Stability against breakup of d π⁺ K⁻ π⁻

Four point charges move in continuous three-dimensional space, with H = Σ pᵢ²/2mᵢ + Σᵢ<ⱼ qᵢqⱼ/rᵢⱼ and ħ = 1. Particles 1 to 4 are d, K⁻, π⁺, π⁻, with charges +1, −1, +1, −1 and masses 17.75, 4.672, 1.321, 1.321 in muon masses, so that energies are in muonic hartree. Only Coulomb forces act, and nothing decays. E is the bottom of the spectrum, at zero total momentum. Labels such as 12 name groups of particles. Is there a bound state, and by how much?

All bounds are rounded outwards (lower ones down, upper ones up). Percentages come from the printed numbers and, except the first trial function's, are rounded down.

By the HVZ theorem the continuum starts at the lowest breakup into two fragments. A trial energy proves binding only against lower bounds on those. A fragment with no attraction counts as 0, and a pair with attraction −g/r and ν = 1/mᵢ + 1/mⱼ has −g²/(2ν). Triples are bounded below by a verified local energy (Barta) or by their pairs. Upper bounds come from Gaussians or from their own breakups. Rounded outwards:
12 (d K⁻): g = 1, ν = 1/17.75 + 1/4.672, energy [−1.849256, −1.849255]
14 (d π⁻): g = 1, ν = 1/17.75 + 1/1.321, energy [−0.614749, −0.614748]
23 (K⁻ π⁺): g = 1, ν = 1/4.672 + 1/1.321, energy [−0.514911, −0.514910]
34 (π⁺ π⁻): g = 1, ν = 1/1.321 + 1/1.321, energy −0.33025
123 (d K⁻ π⁺): [−1.852020, −1.849255], not shown to be below its pair 12
124 (d K⁻ π⁻): [−1.852000, −1.849255], not shown to be below its pair 12
134 (d π⁺ π⁻): [−0.615610, −0.614748], not shown to be below its pair 14
234 (K⁻ π⁺ π⁻): [−0.515765, −0.514910], not shown to be below its pair 23

The breakups are:
fragments | their charges | energy
12 + 34 | 0, 0 | [−2.179506, −2.179505]
124 + 3 | −1, +1 | [−1.852000, −1.849255]
123 + 4 | +1, −1 | [−1.852020, −1.849255]
14 + 23 | 0, 0 | [−1.129660, −1.129658]
134 + 2 | +1, −1 | [−0.615610, −0.614748]
234 + 1 | −1, +1 | [−0.515765, −0.514910]
13 + 24 | +2, −2 | 0
The lowest is 12 + 34.

A first trial function is exp(−Σ aᵢⱼrᵢⱼ²), with a₁₂ = 3.9, a₁₄ = 0.0029, a₂₃ = 0.0020, a₃₄ = 0.12 and the rest zero. Its kinetic energy is (3/2)Σaν ≈ (3/2)(3.9 × 0.2704 + 0.0029 × 0.8133 + 0.0020 × 0.9710 + 0.12 × 1.514) ≈ 1.861. Each ⟨1/r⟩ is √(8/(πΩ)), where Ω is the pair's resistance in a network of conductances aᵢⱼ: Ω₁₂ = 0.2563, Ω₁₃ = 207.0, Ω₁₄ = 205.5, Ω₂₃ = 207.1, Ω₂₄ = 205.5, Ω₃₄ = 8.252. The potential energy is −3.152 + 0.1109 − 0.1113 − 0.1109 + 0.1113 − 0.5555 ≈ −3.708. The total, about −1.847, is 15% short of −2.179506.

Sums of such Gaussians, with every aᵢⱼ locally optimized as a random search adds terms, under a growing cap on their widths, give in ball arithmetic the upper bounds U. Margins are relative, and rounded down.
Gaussians | U | margin below −2.179506 | seconds
1 | −1.8464 | −15.3% | 0.09
3 | −2.1099 | −3.20% | 0.3
8 | −2.1726 | −0.317% | 0.7
20 | −2.178711 | −0.0365% | 1.8
60 | −2.179330 | −0.00808% | 3.8
200 | −2.179435 | −0.00326% | 13
With one Gaussian, this search didn't improve on the function above.

The best U stays 7.0×10⁻⁵ above the fragments' upper bound, with ⟨r₂₃⟩ = 85 in the last trial state. So no binding is found, though these bounds don't exclude it. A separate splitting of H into triples gives E ≥ −2.2049, so the binding energy is at most 0.0254.